Frustrating spins 1/2 and 1 on an elongated square bipyramid

Sites 1, 3, 6, 8 have spin s = 1; sites 2, 4, 5, 7, 9, 10 have spin s = 1/2. H = Σ J Sᵢ·Sⱼ over 20 bonds:
J = 1 on 1–2, 1–4, 1–5, 2–3, 2–6, 2–9, 3–4, 3–7, 4–8, 4–9, 5–6, 5–8, 5–10, 6–7, 7–8, 7–10
J = x on 1–9, 3–9, 6–10, 8–10
As x rises from 0, bound the first point x* at which the ground state's total spin changes.

Bounds are rounded outwards (lower ones down, upper ones up), and the intercepts and slopes of the states' lines are rounded up. Percentages come from the printed bounds.

Write H = A + xB. For x ≤ 0, Lieb–Mattis applies to the sublattices {1,3,6,8,9,10} and {2,4,5,7}, of spins 4×1 + 2×1/2 = 5 and 4×1/2 = 2, so S = 3. Let E be the lowest energy with S = 3, and F that of the other 7 sectors. Certified diagonalization (<0.1 s) gives, at x = 0:
S | multiplets | energy ≥ | slope ⟨B⟩ ≤
0 | 102 | −5.762 | 1.257
1 | 250 | −6.958 | −1.213
2 | 276 | −8.011 | 0.447
3 | 204 | −8.870 | 1.954
4 | 107 | −5.926 | 1.955
5 | 39 | −2.276 | 1.961
6 | 9 | 2.063 | 1.977
The one sector left out has energy ≥ 6.999.

Split B into solvable pieces, with S(…) summing spins:
  S₉·S(1,3) ≥ −(1/2)×(2 + 1) = −1.5; likewise S₁₀·S(6,8)
So B ≥ −2×1.5 = −3. By Weyl, F ≥ −8.011 − 3x while E's state at x = 0 gives E ≤ −8.869 + 1.954x, so x* ≥ 0.858/4.954 ≥ 0.173.

E and F are concave, so they lie above their chords and below their states' lines ⟨A⟩ + x⟨B⟩. The spin holds while one of E's lines is under F's chords, and has changed once one of F's lines is under E's chords. A coarse scan first finds the spin changed at x = 0.5, so start there.
x = 0.5: E ≥ −7.9 with line −8.861 + 1.925x, and F ≥ −8.266 (S = 1) with line −6.816 − 2.897x.
  −8.861 + 1.925x minus F's chord is −0.85 at 0 and 0.3675 at 0.5, so x* ≥ 0.5×0.85/1.2175 ≥ 0.349.
  −6.816 − 2.897x minus E's chord is 2.054 at 0 and −0.3645 at 0.5, so x* ≤ 0.5×2.054/2.4185 ≤ 0.425.
x = 0.4: E ≥ −8.092 with line −8.865 + 1.934x, and F ≥ −8.066 (S = 2) with line −7.9 − 0.411x.
  [0, 0.4] is safe: at worst, at 0.4, −8.091 < −8.066.
  −8.865 + 1.934x minus F's chord is −0.0254 at 0.4 and 0.368 at 0.5, so x* ≥ 0.4 + 0.1×0.0254/0.3934 ≥ 0.4064.
  −7.9 − 0.411x minus E's chord is 0.0276 at 0.4 and −0.2055 at 0.5, so x* ≤ 0.4 + 0.1×0.0276/0.2331 ≤ 0.4119.
x = 0.415: E ≥ −8.063 with line −8.8647 + 1.9321x, and F ≥ −8.0719 (S = 2) with line −7.8976 − 0.4197x.
  −8.8647 + 1.9321x minus F's chord is −0.02586 at 0.4 and 0.0090215 at 0.415, so x* ≥ 0.4 + 0.015×0.02586/0.0348815 ≥ 0.4111.
  −7.8976 − 0.4197x minus E's chord is 0.02652 at 0.4 and −0.0087755 at 0.415, so x* ≤ 0.4 + 0.015×0.02652/0.0352955 ≤ 0.4113.

So 0.4111 ≤ x* ≤ 0.4113. The width is 0.049% of the lower end, and Weyl's bound reached 42% of that end. To first order in x, S = 2 would cross at (−8.011 + 8.87)/(1.954 − 0.447) ≈ 0.570. Classical spins start to cant near 0.400. Further diagonalization finds a ground state with S = 2 at x = 0.413; S = 1 at x = 0.5, 1, 1.5, 2, 3, 5 and 10.